Three bosons in a row of four wells, in one dimension

Three bosons (ħ = m = 1) move in the continuum on the whole line, in the potential v(x) = −5 exp(−(x + 3)²) − 5 exp(−(x + 1)²) − 5.5 exp(−(x − 1)²) − 5 exp(−(x − 3)²). They have the softened dipolar repulsion w(r) = 1/(r² + 0.5625)^(3/2). E is the lowest level, and E′ the second level.

Bounds, including those on v, orbital energies and Onsager's cost, are rounded outwards (lower ones down, upper ones up). Gaps come from the printed numbers.

Cutting the line at ±7 with Neumann conditions can only lower E, and v ≥ −0.001 outside. With one, two or three particles out there, their repulsion dropped and the rest bounded as below, the energy is at least −8.889 − 0.001 = −8.890, −4.677 − 2 × 0.001 = −4.679 or −3 × 0.001 = −0.003. So a lower bound for |x| < 7 holds on the whole line, up to −8.890.

Inside the cuts, orbitals 1 to 4 have energies of at least −4.677, −4.263, −3.913, −3.678. Dropping w gives E ≥ −3 × 4.677 = −14.031.

Onsager: w is positive definite, so the three particles with countercharges 0.3, 0.6, 0.8 and 0.4 at −3, −1, 1 and 3 have energy ≥ 0, self-terms included. In place of their repulsion, v gains 0.3w(|x + 3|) + 0.6w(|x + 1|) + 0.8w(|x − 1|) + 0.4w(|x − 3|), at a cost of ½(3 + 0.3² + 0.6² + 0.8² + 0.4²)w(0) + 0.98w(2) + 0.48w(4) + 0.12w(6) ≤ 5.146. The new levels inside the cuts give E ≥ −3 × 3.503 − 5.146 = −15.655, worse than dropping w.

A preliminary trial state gives E ≤ −12.74. Bazley's inequality w ≥ P[P(w + c)⁻¹P]⁻¹P − c holds for any projection P and shift c > 0. If P keeps the orbital products with energy under the cutoff −12.74 + 3c, all others stay at or above −12.74, and a finite matrix gives the bound. Projected singly, the pairs in the orbitals (1,1,1), even or odd under exchange, would trade means for harmonic means:
pair | number | ⟨w⟩ | 1/⟨1/(w + 0.15)⟩ − 0.15
(1,1) even | 3 | 0.958 | 0.392
First order is about −14.031 + 3 × 0.958 ≈ −11.157. The cutoff −12.29 keeps ten states and gives −12.926. The best trial state's main configurations in the first eight orbitals have these uncertified weights.
orbitals | energy | in that matrix's lowest state | in the best trial state
(1,1,2) | −2 × 4.677 − 4.263 = −13.617 | 0.3151 | 0.2917
(1,1,3) | −2 × 4.677 − 3.913 = −13.267 | 0.2596 | 0.2638
(1,1,1) | −3 × 4.677 = −14.031 | 0.2945 | 0.1878
(1,2,3) | −4.677 − 4.263 − 3.913 = −12.853 | 0.0795 | 0.1085
(1,2,2) | −4.677 − 2 × 4.263 = −13.203 | 0.0410 | 0.0384
(2,3,4) | −4.263 − 3.913 − 3.678 = −11.854 | left out | 0.0213
(1,2,4) | −4.677 − 4.263 − 3.678 = −12.618 | 0.0046 | 0.0195
all others | – | 0.0057 | 0.0690

Rayleigh–Ritz with walls at ±7 gives upper bounds, and gaps are relative to w's effect, 1.28.
c | cutoff | Neumann states | lower | upper | gap | time
0.15 | −12.29 | 10 | −12.93 | −12.58 | 27% | 70 ms
0.7 | −10.64 | 28 | −12.790 | −12.727 | 4.9% | 70 ms
1.5 | −8.24 | 79 | −12.760 | −12.746 | 1.1% | 90 ms
3 | −3.74 | 312 | −12.7520 | −12.7498 | 0.17% | 0.14 s
5 | 2.26 | 911 | −12.75074 | −12.75034 | 0.031% | 0.83 s
So −12.75074 ≤ E ≤ −12.75034. Removing particles in turn leaves two particles in [−8.88836, −8.88835], costing 3.86198 to 3.86239, then one particle in [−4.67696, −4.67695], costing 4.21139 to 4.21141.

The same method encloses the other states.
state | bound without w (inside the cuts) | main orbitals and weight | lower | upper | minus E
second level | −13.617 | (1,2,2), 37% | −12.45262 | −12.45233 | [0.29772, 0.29841]
third level | −13.267 | (1,3,3), 21% | −12.18347 | −12.18299 | [0.56687, 0.56775]

Other repulsions give:
w | E | E′ − E
0.1/(r² + 0.5625)^(3/2) | [−13.76978, −13.76936] | [0.34562, 0.34637]
0.25/(r² + 0.5625)^(3/2) | [−13.4726, −13.4711] | [0.3150, 0.3180]
0.5/(r² + 0.5625)^(3/2) | [−13.1423, −13.1398] | [0.3141, 0.3188]
1.5/(r² + 0.5625)^(3/2) | [−12.51894, −12.51801] | [0.31402, 0.31567]